Certifying the spin gap of a ring of 11 sites in the extended Hubbard model

The 11 sites have one orbital each, and the 11 bonds are 1–2–…–11 and 1–11. The Hamiltonian is H = −t Σ hᵢⱼ + U Σ nᵢ↑nᵢ↓ + V Σ (nᵢ − 1)(nⱼ − 1), where hᵢⱼ = Σσ (c†ᵢσ cⱼσ + h.c.) hops along a bond. Here t = −1, U = 2 and V = 1 on the bonds, so energies are in units of |t|.

For 11 electrons in this finite lattice model, E(S) is the lowest energy with total spin S. Which spin lies lowest, and by how much?

Bounds are rounded outwards (lower ones down, upper ones up). Gaps and percentages come from the rounded numbers.

The one-electron levels are −1.9190 (twice), −1.3097 (twice), −0.2846 (twice), 0.8308 (twice), 1.6825 (twice) and 2, so 11 free electrons leave an open shell, with three in the two orbitals at −0.2846. The odd ring on sites 1, 2, 3, 4, 5, 6, 7, 8, 9, 10 and 11 puts the graph outside Lieb's theorem. The table has the first four of the six possible spins.

S | multiplets | free electrons | E(S) ≤ (Lanczos vector)
1/2 | 104,544 | −13.77 | −11.022
3/2 | 81,675 | −12.65 | −9.921
5/2 | 24,200 | −10.51 | −7.989
7/2 | 2,904 | −7.52 | −5.536

The trial states suggest Δ = E(3/2) − E(1/2) ≈ 1.101, but a positive lower bound on Δ needs a lower bound on E(3/2) above −11.022. We minimize ⟨H⟩ over moments for which ⟨A†B⟩ is a positive semidefinite matrix, and verify the dual solution in interval arithmetic. The sector enters as ⟨A†Z⟩ = 0 for Z = Σnᵢ − 11 and the total Sᶻ − S and S⁺, which annihilate a multiplet's top state. Moments are averaged over the 22 permutations of the sites that preserve H. Rung 0 draws A and B from 1, cᵢσ, nᵢ, nᵢ↑nᵢ↓, cᵢ↑cᵢ↓ and the spins Sᵢ, and each later rung adds a family, all together with adjoints, spin-rotated images and i ↔ j.

rung | added | moments | seconds | E(1/2) ≥ | E(3/2) ≥ | Δ ≥ | Δ ≤
0 | – | 53 and 53 | 0.1 | −13.769 | −12.654 | −1.632 | 3.848
1 | nᵢ↓cᵢ↑ on the 11 sites | 73 and 73 | 0.1 | −13.553 | −12.452 | −1.430 | 3.632
2 | c†c and cc on all 55 pairs (the D, Q and G conditions) | 633 and 633 | 15 | −11.156 | −10.069 | 0.953 | 1.235
3 | Sᶻᵢcⱼ↑ + S⁻ᵢcⱼ↓ on the 11 bonds | 679 and 679 | 17 | −11.156 | −10.069 | 0.953 | 1.235
4 | nᵢcⱼ↑ on the 11 bonds | 760 and 760 | 15 | −11.155 | −10.069 | 0.953 | 1.234
5 | c†ⱼ↓cᵢ↑cᵢ↓ on the 11 bonds | 872 and 872 | 18 | −11.155 | −10.069 | 0.953 | 1.234
6 | Sᶻᵢcₖ↑ + S⁻ᵢcₖ↓ on the 11 pairs i, k two bonds apart | 1017 and 1017 | 21 | −11.154 | −10.069 | 0.953 | 1.233

Rung 2 is the first to prove Δ > 0, and the last bracket is 25% as wide as the expected gap. For the other spins, rung 2 without the condition on S⁺ gives E(S) ≥ −8.124 for all S ≥ 5/2. So the ground state is a doublet, and these bounds put every other spin at least 0.953 higher. The differences of each rung's two lower bounds, 1.101, 1.087, 1.087, 1.086, 1.086 and 1.085 from rung 1 on, are only estimates. At rung 6, a rotation-invariant mixture with only ⟨S²⟩ ≥ 15/4 has 451 moments and gives E(3/2) ≥ −10.456, a loss of 0.387. Keeping Sᶻ = 3/2 but dropping the condition on S⁺ gives −10.070, a loss of 0.001.

Some uncertified moments at rung 6, beside the symmetry-averaged trial states', are:

moment | S = 1/2, optimum | S = 1/2, trial | S = 3/2, optimum | S = 3/2, trial
⟨Sᶻ₁⟩ | 0.045 | 0.045 | 0.136 | 0.136
⟨h₁₂⟩ | −1.209 | −1.218 | −1.104 | −1.113
electrons per orbital at −1.9190 | 1.975 | 1.984 | 1.965 | 1.975
electrons per orbital at −1.3097 | 1.959 | 1.965 | 1.934 | 1.942
electrons per orbital at −0.2846 | 1.463 | 1.465 | 1.034 | 1.029
electrons per orbital at 0.8308 | 0.061 | 0.057 | 0.506 | 0.506
electrons per orbital at 1.6825 | 0.030 | 0.022 | 0.044 | 0.036

For other values of V the first rungs give these lower bounds on Δ.

V | E(1/2) ≤ | E(3/2) ≤ | difference | rung 1 | rung 2 | rung 3 | rung 4 | rung 5 | rung 6
0 | −9.119 | −8.301 | 0.818 | 0.167 | 0.631 | 0.637 | 0.643 | 0.662 | 0.674
0.25 | −9.514 | −8.651 | 0.863 | −0.171 | 0.694 | 0.695 | 0.703 | 0.714 | 0.721
0.5 | −9.952 | −9.034 | 0.918 | −0.549 | 0.760 | 0.760 | 0.765 | 0.770 | 0.776
2 | −15.114 | −12.502 | 2.612 | −3.324 | 2.013 | 2.013 | 2.013 | 2.013 | 2.015